Closed-walk bounds for the Γ-matrix Kitaev model on a 1/10-depleted square lattice, K = (3, 1, 3, 1)

Spins 3/2, each with five anticommuting Hermitian matrices Γ that square to 1, sit on an infinite square lattice with 1/10 of its sites removed. Its 2D cell has nine sites (A, B1 to B4, C1 to C4), and C3(−1,0) is C3 shifted by (−1,0) cells. Each cell's 16 bonds form four symmetry classes:
class 1, K₁ = 3: A–B1, A–B2, A–B3, A–B4 (making four-arm stars)
class 2, K₂ = 1: B1–C3(−1,0), B2–C2, B3–C4, B4–C1 (making dimers)
class 3, K₃ = 3: B1–C1, B2–C3(−1,0), B3–C2, B4–C4 (making dimers)
class 4, K₄ = 1: B1–C4(−1,0), B2–C1(0,1), B3–C3, B4–C2(0,−1) (making dimers)
A site uses a different Γ for each of its bonds in H = Σ K ΓᵢΓⱼ. Bound the ground-state energy per site, e, without assuming a flux sector.

Bounds are rounded outwards (lower ones down, upper ones up), and any percentage after “over” down. Gaps come from the printed bounds.

Kitaev's mapping turns H into free Majorana fermions with conserved bond signs uᵢⱼ = −uⱼᵢ = ±1. For the best signs, e = −⟨|ε|⟩/2, averaged over the eigenvalues ε of Mᵢⱼ = iKuᵢⱼ. Row sums show |ε| ≤ 12. The moments μₙ = ⟨εⁿ⟩ count closed walks, and odd loops cancel against their reverses. Let w₁, w₂, w₃, w₄ be the mean product of iu around these loops, from −1 (π flux) to 1:
w₁: A–B1–C1–B4, four squares a cell
w₂: B2–C2–B4(0,1)–C1(0,1), two squares a cell
w₃: A–B2–C2–B3–C4–B4, four hexagons a cell
w₄: A–B3–C3–B1(1,0)–C4–B4, four hexagons a cell
With ΣK² = 36 at A, 20 at B1 and 11 at C1,
  μ₂ = 160/9
  μ₄ = 1816/3 + 96w₁ + (16/9)w₂
  μ₆ = 234304/9 + 8496w₁ + (464/3)w₂ + 432w₃ + 144w₄
  μ₈ = 1216744 + 574464w₁ + (93472/9)w₂ + 51264w₃ + 17088w₄ + 11328v
where −1 ≤ v ≤ 1 averages the 22 further loops a cell that 8 steps can trace.

Per cell, M maps the amplitudes of five A and C sites onto only four B sites, so 1/9 of the modes are zero in every sector. Leaving those out makes μ₀ = 8/9. Cauchy–Schwarz gives e ≥ −√(μ₀μ₂)/2 ≥ −1.9877. An even polynomial that touches t = |ε| from above at 3 and 6 uses more:
  32076 + 6075t² − 108t⁴ + t⁶ − 26244t = (t − 3)²(t − 6)²(99 + 18t + t²) ≥ 0.
Averaging gives 26244⟨|ε|⟩ ≤ 874528/9 − 1872w₁ − (112/3)w₂ + 432w₃ + 144w₄, which is at most 896896/9, at w₁ = −1, w₂ = −1, w₃ = 1 and w₄ = 1. So e ≥ −112112/59049 > −1.8987.

For a trial sector, take u = 1 along each bond as listed, but −1 on A–B2, A–B4, B3–C3, A(0,1)–B2(0,1), B3(0,1)–C4(0,1), B4(0,1)–C1(0,1) and B2(0,1)–C1(0,2), repeated by (1,0) and (0,2). Then w₁ = −1, w₂ = −1, w₃ = 1 and w₄ = 1, and this sector has μ₄ = 4568/9 and μ₆ = 161632/9. Hölder's inequality gives e ≤ −√(μ₂³/μ₄)/2 ≤ −1.6635, and polynomials under |ε| of degree 8, 12 and 60 give −1.8683, −1.8888 and −1.8900. An uncertified band sum is −1.8901.

Any even polynomial above |ε| on [0, 12] bounds e from below once every loop is given its worst flux. A linear program picks one of each degree, and Sturm's theorem checks it. The last two columns describe the uncertified optimum, and like the gap they use the loop relations.
degree | loop types | e ≥ | with loop relations | relative gap to −1.8900 | touches at t | w₁, w₂, w₃, w₄
2 | 0 | −1.9877 | −1.9877 | 5.2% | 4.5 | –
4 | 2 | −1.9555 | −1.9555 | 3.5% | 4.3, 12.0 | −1, −1
6 | 4 | −1.8952 | −1.8952 | 0.28% | 3.4, 6.3 | −1, −1, 1, 1
8 | 12 | −1.8952 | −1.8945 | 0.24% | 3.4, 6.3, 12.0 | −1, −1, 1, 1
10 | 31 | −1.8921 | −1.8903 | 0.016% | 2.9, 4.1, 6.5 | −1, −1, 1, 1
12 | 104 | −1.8921 | −1.8903 | 0.016% | 2.9, 4.1, 6.5 | −1, −1, 1, 1
The 3648 loop relations at degree 12 are among the linear inequalities that follow when two loops' signs fix that of a third.

The best lower bound is the table's entry for degree 10 with loop relations, from a separate polynomial that isn't printed. So −1.8903 ≤ e ≤ −1.8900. At degree 12 with the loop relations, w₁ ≥ −0.99 would force e ≥ −1.8898, so over 99% of those squares have π flux; and w₂ ≥ −0.9 would force e ≥ −1.8899, so over 95% of those squares have π flux; and w₃ ≤ 0.98 would force e ≥ −1.8896, so over 99% of those hexagons have zero flux. Only w₁, w₂ and w₃ were tested in this way.